Building Bazley's bound for ¹A₁′, ³A₂″ and ³E′ in H₆⁴⁺ (centred trigonal bipyramid, R = 1.25 bohr)

Two electrons move in the continuum around fixed nuclei: H(2) and H(3) are the poles of a trigonal bipyramid and H(4), H(5) and H(6) its equator, all at a distance R from H(1) at its centre, where R = 1.25. In atomic units Ĥ = h₁ + h₂ + 1/r₁₂, with h = −∇²/2 − 1/r_H(1) − 1/r_H(2) − 1/r_H(3) − 1/r_H(4) − 1/r_H(5) − 1/r_H(6). Energies omit the nuclear repulsion, 5·1/1.25 + 6·1/1.7678 + 3·1/2.1651 + 1/2.5 ≈ 9.180. The point group is D3h, with H(1) at (0, 0, 0), H(2) at (0, 0, 1.25) and H(4) at (1.25, 0, 0) and the others placed by symmetry. In each of the sectors ¹A₁′ (totally symmetric), ³A₂″ (transforming like z) and ³E′ (transforming like x), the levels are E₀ ≤ E₁ ≤ …, with each multiplet counted once. Which configurations carry the lower bound on E₀?

Bounds are rounded outwards (lower ones down, upper ones up). Gaps and percentages come from the printed numbers.

The states of h below −0.85 are counted by the eigenvalues above 1 of its Birman–Schwinger kernel. Expanding that in 1710 Sturmians, with a bound on the rest, shows that eigenvalue number 30 is at most 0.966, so there are only 29: 6×a₁′ + 4×a₂″ + 6×e′ + 3×e″ + a₂′. Gaussian orbitals |i⟩ approximate those, and 2×a₁′ + e′ + e″ more, marked °, allow for correlation. Bounds on their residuals prove h ≥ Σ eᵢ|i⟩⟨i| − 0.85(1 − P), where P projects on all 35. These are the main ones used below, with their radius about the centre of charge, their mean inverse distance from each kind of centre (which shows where they sit) and their e:

orbital | √⟨r²⟩ | ⟨1/r_H(1)⟩ | ⟨1/r_H(2)⟩ | ⟨1/r_H(4)⟩ | e
1a₁′ | 1.05 | 1.42 | 0.79 | 0.78 | −4.228
1a₂″ | 1.52 | 0.80 | 0.96 | 0.58 | −2.994
1e′ | 1.54 | 0.79 | 0.58 | 0.80 | −2.891
2a₁′ | 2.04 | 0.84 | 0.69 | 0.51 | −2.171
3a₁′ | 2.0 | 0.67 | 0.66 | 0.63 | −2.109
2e′ | 2.2 | 0.55 | 0.46 | 0.57 | −1.802
1e″ | 2.3 | 0.53 | 0.52 | 0.48 | −1.749
2a₂″ | 3.1 | 0.44 | 0.46 | 0.37 | −1.490
3e′ | 3.1 | 0.44 | 0.37 | 0.41 | −1.454
4a₁′ | 3.7 | 0.48 | 0.35 | 0.37 | −1.243
3a₂″ | 3.0 | 0.40 | 0.44 | 0.38 | −1.170
7a₁′° | 2.7 | 1.31 | 0.60 | 0.65 | −0.686

Without repulsion a configuration has its bare energy, the sum of its e. A state with an electron outside P is only known to lie above −4.228 − 0.85 = −5.078, a ceiling on every bound from these orbitals. Bazley's projection restores part of the repulsion: by Cauchy–Schwarz, 1/r₁₂ is at least the operator that is (Q r₁₂ Q)⁻¹ on a set Q of configurations and 0 elsewhere, so that replacement lowers every level. A bound is set either by an eigenvalue of the matrix inside Q or by something left outside. Q starts from the lowest configuration. Each later step adds the lowest one outside if that holds the bound down, and otherwise the one that gains most at that step. The first few give a certificate: with their bare energies D on a diagonal and a rounded matrix M ≥ Q r₁₂ Q, completing squares in D + M⁻¹ − x leaves as many negative ones as there are eigenvalues below x. That is done with the exact M⁻¹ and shown rounded, without terms under 0.0005, and rounding M and x can leave it a little below the table's row for the same configurations. The conclusions use each table's last row, and not these short certificates.

¹A₁′ has 8·9/2 (a₁′⊗a₁′) + 4·5/2 (a₂″⊗a₂″) + 7·8/2 (e′⊗e′) + 4·5/2 (e″⊗e″) + 1·2/2 (a₂′⊗a₂′) = 85 configurations. From above, 128 correlated Gaussians give −7.5846, which leaves 0.8714 to recover from bare (1a₁′)².

added to Q | its bare energy | bound set by | E₀ ≥ | recovered
(1a₁′)² | −4.228 − 4.228 = −8.456 | Q's matrix | −7.722 | 84.2%
1a₁′ 2a₁′ | −4.228 − 2.171 = −6.399 | Q's matrix | −7.696 | 87.2%
(1e′)² | −2.891 − 2.891 = −5.782 | Q's matrix | −7.679 | 89.2%
(1a₂″)² | −2.994 − 2.994 = −5.988 | Q's matrix | −7.671 | 90.1%
1a₁′ 3a₁′ | −4.228 − 2.109 = −6.337 | Q's matrix | −7.665 | 90.8%
1a₁′ 4a₁′ | −4.228 − 1.243 = −5.471 | Q's matrix | −7.660 | 91.3%
1a₁′ 7a₁′° | −4.228 − 0.686 = −4.914 | Q's matrix | −7.654 | 92.0%
all 85 |  | Q's matrix | −7.629 | 94.9%

For the first three, with x = −7.68:

rows of M | rows of M⁻¹, to four decimals | diagonal of D + M⁻¹ − x
1.363  −0.367  −0.282 | 0.7921  0.1332  0.1090 | 0.0161
−0.367  2.066  0.142 | 0.1332  0.5090  −0.0185 | 1.7900
−0.282  0.142  1.875 | 0.1090  −0.0185  0.5511 | 2.4491

The quadratic form is about 2.449(v₃ + 0.045v₁ − 0.008v₂)² + 1.790(v₂ + 0.075v₁)² + 0.0012v₁². Outside Q nothing is below 1a₁′ 3a₁′ at −6.337, so E₀ ≥ −7.68, against the table's −7.679.

³A₂″ has 8·4 (a₁′⊗a₂″) + 7·4 (e′⊗e″) = 60 configurations. From above, 128 correlated Gaussians give −6.6509, which leaves 0.5711 to recover from bare 1a₁′ 1a₂″.

added to Q | its bare energy | bound set by | E₀ ≥ | recovered
1a₁′ 1a₂″ | −4.228 − 2.994 = −7.222 | Q's matrix | −6.707 | 90.2%
1a₂″ 2a₁′ | −2.994 − 2.171 = −5.165 | Q's matrix | −6.689 | 93.3%
1a₁′ 2a₂″ | −4.228 − 1.490 = −5.718 | Q's matrix | −6.683 | 94.4%
1e′ 1e″ | −2.891 − 1.749 = −4.640 | Q's matrix | −6.680 | 94.9%
2a₁′ 2a₂″ | −2.171 − 1.490 = −3.661 | Q's matrix | −6.678 | 95.3%
1a₂″ 4a₁′ | −2.994 − 1.243 = −4.237 | Q's matrix | −6.676 | 95.6%
1a₂″ 7a₁′° | −2.994 − 0.686 = −3.680 | Q's matrix | −6.675 | 95.8%
all 60 |  | Q's matrix | −6.668 | 97.0%

For the first three, with x = −6.684:

rows of M | rows of M⁻¹, to four decimals | diagonal of D + M⁻¹ − x
1.940  −0.468  −0.312 | 0.5455  0.0912  0.0499 | 0.0075
−0.468  2.692  0.195 | 0.0912  0.3885  −0.0155 | 1.9075
−0.312  0.195  3.057 | 0.0499  −0.0155  0.3332 | 1.2992

The quadratic form is about 1.907(v₂ + 0.048v₁ − 0.008v₃)² + 1.299(v₃ + 0.039v₁)² + 0.0012v₁². Outside Q nothing is below 1a₁′ 3a₂″ at −5.398, so E₀ ≥ −6.684, against the table's −6.683.

³E′ has 8·7 (a₁′⊗e′) + 4·4 (a₂″⊗e″) + 7·6/2 (e′⊗e′) + 7·1 (e′⊗a₂′) + 4·3/2 (e″⊗e″) = 106 configurations. From above, 128 correlated Gaussians give −6.5455, which leaves 0.5735 to recover from bare 1a₁′ 1e′.

added to Q | its bare energy | bound set by | E₀ ≥ | recovered
1a₁′ 1e′ | −4.228 − 2.891 = −7.119 | Q's matrix | −6.602 | 90.1%
1e′ 3a₁′ | −2.891 − 2.109 = −5.000 | Q's matrix | −6.595 | 91.4%
1e′ 2a₁′ | −2.891 − 2.171 = −5.062 | Q's matrix | −6.588 | 92.6%
1a₁′ 3e′ | −4.228 − 1.454 = −5.682 | Q's matrix | −6.582 | 93.6%
1e′ 2e′ | −2.891 − 1.802 = −4.693 | Q's matrix | −6.578 | 94.3%
1a₂″ 1e″ | −2.994 − 1.749 = −4.743 | Q's matrix | −6.576 | 94.7%
1e′ 4a₁′ | −2.891 − 1.243 = −4.134 | Q's matrix | −6.574 | 95.0%
all 106 |  | Q's matrix | −6.563 | 96.9%

For the first three, with x = −6.589:

rows of M | rows of M⁻¹, to four decimals | diagonal of D + M⁻¹ − x
1.934  −0.288  −0.282 | 0.5342  0.0577  0.0588 | 0.0042
−0.288  2.526  0.137 | 0.0577  0.4033  −0.0161 | 1.9923
−0.282  0.137  2.426 | 0.0588  −0.0161  0.4199 | 1.9469

The quadratic form is about 1.992(v₂ + 0.029v₁ − 0.008v₃)² + 1.947(v₃ + 0.030v₁)² + 0.0008v₁². Outside Q nothing is below 1a₁′ 2e′ at −6.030, so E₀ ≥ −6.589, against the table's −6.588.

Taking out of the full Q every configuration with an orbital of one symmetry lowers the bounds by:

orbitals | ¹A₁′ | ³A₂″ | ³E′
a₁′ | 0.827 (to bare (1a₁′)²) | 0.554 (to bare 1a₁′ 1a₂″) | 0.556 (to bare 1a₁′ 1e′)
e′ | 0.025 | 0.006 | 0.556 (to bare 1a₁′ 1e′)
a₂″ | 0.014 | 0.554 (to bare 1a₁′ 1a₂″) | 0.004
e″ | 0.002 | 0.006 | 0.004
a₂′ | under 0.001 | unused | under 0.001

The full bounds took 19 s. In the vector that attains each (uncertified), the slack comes from the projected repulsion and from replacing h by e. Those two parts reach from the unrounded bound up to that vector's own true energy, and so need not add up to the gap to the Gaussians' upper bound. That gap is also given relative to the ionization energy (the ion's ground energy, from a separate trial function, less this level's upper bound: −4.227 + 7.584 = 3.357 for ¹A₁′, −4.227 + 6.650 = 2.423 for ³A₂″, −4.227 + 6.545 = 2.318 for ³E′).

sector | leading weights | true − projected repulsion | ⟨h₁ + h₂⟩ − bare | gap
¹A₁′ | (1a₁′)² 0.982, 1a₁′ 2a₁′ 0.0086, (1e′)² 0.0028 | 0.8380 − 0.7853 = 0.0527 | 0.0028 | 0.0444 (1.3%)
³A₂″ | 1a₁′ 1a₂″ 0.993, 1a₂″ 2a₁′ 0.0032, 1a₁′ 2a₂″ 0.0021 | 0.5596 − 0.5422 = 0.0174 | 0.0019 | 0.0171 (0.71%)
³E′ | 1a₁′ 1e′ 0.993, 1a₁′ 3e′ 0.0026, 1e′ 2a₁′ 0.0012 | 0.5616 − 0.5439 = 0.0177 | 0.0023 | 0.0175 (0.75%)